The equation of state of the Hubbard model on the chain

Spin-½ electrons move on an infinite one-dimensional lattice. The bonds are j–(j+1). Each site has two bonds.

  H = −Σ_bonds t T_ij + Σ_sites U d_i,

with T_ij = Σ_σ (c†_iσ c_jσ + h.c.), n_i = n_i↑ + n_i↓ and d_i = n_i↑ n_i↓. Here t = 1 and U = 6. Let e(n) be the ground-state energy per site at n electrons per site. What do bounds on it prove about the chemical potential, the charge gap at n = 1 and phase separation?

Bounds are rounded outwards (lower ones down, upper ones up), and the lines' intercepts down; a tiny safety margin can shift even round values. Percentages come from the printed numbers.

Lower bounds come from Anderson's argument. In a symmetry-averaged state equivalent terms have equal means, so one cell of H − μ Σ n_i has the same mean as any cluster operator h with the same total coefficient for each type of term. That mean is at least the lowest level of h over all particle numbers. The coefficients are optimized on the sites 0 1 2 3, and then on 0 1 2 3 4 5 6 7, there with T_ij and S_i·S_j allowed on further pairs (S_i the spin at i), in 9 s a point. Upper bounds are from matrix-product states of bond dimension up to 56. The gap between the two is given relative to the energy that the upper bound gains over uncorrelated sites, filled at random so as to minimize just the on-site terms.

At n = 1, with sites numbered from 1 as listed, the coefficients on four sites, at μ = 3.45, round to
  h = −0.5(T_12 + T_34)/2 − 0.5 T_23 + 0.38(d_1 + d_4)/2 + 5.62(d_2 + d_3)/2 − 0.41(n_1 + n_4)/2 − 3.04(n_2 + n_3)/2.
With 0, 1, 2, … electrons the lowest levels are about 0.00, −2.05, −3.45, −3.71, −3.942, −3.934, −3.895, −2.72, −0.90. The proved minimum gives e ≥ −3.9416 + 3.45 = −0.4916.

The table's other lower bounds, including all those on 8 sites, come from separate certificates that are not shown. Unless stated otherwise, what follows uses the better lower bound in each row. Each certificate holds at every density, as a line of slope μ below e(n).
n | lower bound, 4 sites | lower bound, 8 sites | upper bound | uncorrelated sites | gap | the better bound's line
1/4 | −0.5001 | −0.4717 | −0.4589 | 0 | 2.8% | −0.083 − 1.555n
1/3 | −0.6151 | −0.5882 | −0.5758 | 0 | 2.2% | −0.1522 − 1.308n
1/2 | −0.8229 | −0.7510 | −0.7286 | 0 | 3.1% | −0.4735 − 0.555n
2/3 | −0.8330 | −0.7777 | −0.7559 | 0 | 2.9% | −0.9357 + 0.237n
3/4 | −0.8122 | −0.7461 | −0.7185 | 0 | 3.8% | −1.1796 + 0.578n
1 | −0.4916 | −0.4299 | −0.4200 | 0 | 2.4% | −3.4389 + 3.009n
5/4 | 0.6878 | 0.7539 | 0.7815 | 1.5000 | 3.8% | −6.0361 + 5.432n
Exactly, e(0) = 0 and e(2) = 6.

Since e is convex, its slopes on either side of n lie between those of any chords to a lower and a higher density. The best chords give:
  n = 1/4: μ ≥ (−0.4717 − 0)/0.25 ≥ −1.89 and μ ≤ (−0.5758 + 0.4717)/(1/12) ≤ −1.24
  n = 1/3: μ ≥ (−0.5882 + 0.4589)/(1/12) ≥ −1.56 and μ ≤ (−0.7286 + 0.5882)/(1/6) ≤ −0.84
  n = 1/2: μ ≥ (−0.7510 + 0.5758)/(1/6) ≥ −1.06 and μ ≤ (−0.7559 + 0.7510)/(1/6) ≤ −0.02
  n = 2/3: μ ≥ (−0.7777 + 0.7286)/(1/6) ≥ −0.30 and μ ≤ (−0.7185 + 0.7777)/(1/12) ≤ 0.72
  n = 3/4: μ ≥ (−0.7461 + 0.7559)/(1/12) ≥ 0.11 and μ ≤ (−0.4200 + 0.7461)/0.25 ≤ 1.31
  n = 1: μ ≥ (−0.4299 + 0.7185)/0.25 ≥ 1.15 and μ ≤ (0.7815 + 0.4299)/0.25 ≤ 4.85
  n = 5/4: μ ≥ (0.7539 + 0.4200)/0.25 ≥ 4.69 and μ ≤ (6 − 0.7539)/0.75 ≤ 7.00
The charge gap at n = 1, the jump of the slope, is at most 4.85 − 1.15 = 3.7. Chords cannot show that it is positive.

If two densities coexist, e is linear between them. That rules out these pairs, and any that enclose them:
  0 and 1/3: mixed with weights 1/4 and 3/4, they have energy at least −0.4412, but e(1/4) ≤ −0.4589;
  1/4 and 1/2: mixed with weights 2/3 and 1/3, they have energy at least −0.5648, but e(1/3) ≤ −0.5758;
  1/3 and 2/3: mixed with weights 1/2 and 1/2, they have energy at least −0.6830, but e(1/2) ≤ −0.7286;
  1/2 and 3/4: mixed with weights 1/3 and 2/3, they have energy at least −0.7478, but e(2/3) ≤ −0.7559;
  2/3 and 1: mixed with weights 3/4 and 1/4, they have energy at least −0.6908, but e(3/4) ≤ −0.7185;
  3/4 and 5/4: mixed with weights 1/2 and 1/2, they have energy at least 0.0039, but e(1) ≤ −0.4200;
  1 and 2: mixed with weights 3/4 and 1/4, they have energy at least 1.1775, but e(5/4) ≤ 0.7815.

At a given μ the density minimizes e − μn. A line a + sn and a trial value Φ of e − μn then require a + (s − μ)n ≤ Φ.
  At μ = 0 the state with n = 2/3 reaches −0.7559, so n ≥ (−0.7559 + 0.4735)/(−0.555) ≥ 0.50 and n ≤ (−0.7559 + 1.1796)/0.578 ≤ 0.74.
  At μ = 1 the state with n = 3/4 reaches −1.4685, so n ≥ (−1.4685 + 0.9357)/(0.237 − 1) ≥ 0.69 and n ≤ (−1.4685 + 3.4389)/(3.009 − 1) ≤ 0.99.
  At μ = 2.5 the state with n = 1 reaches −2.9200, so n ≥ (−2.9200 + 1.1796)/(0.578 − 2.5) ≥ 0.90 and n ≤ (−2.9200 + 3.4389)/(3.009 − 2.5) ≤ 1.02.
  At μ = 4 the state with n = 1 reaches −4.4200, so n ≥ (−4.4200 + 3.4389)/(3.009 − 4) ≥ 0.99 and n ≤ (−4.4200 + 6.0361)/(5.432 − 4) ≤ 1.13.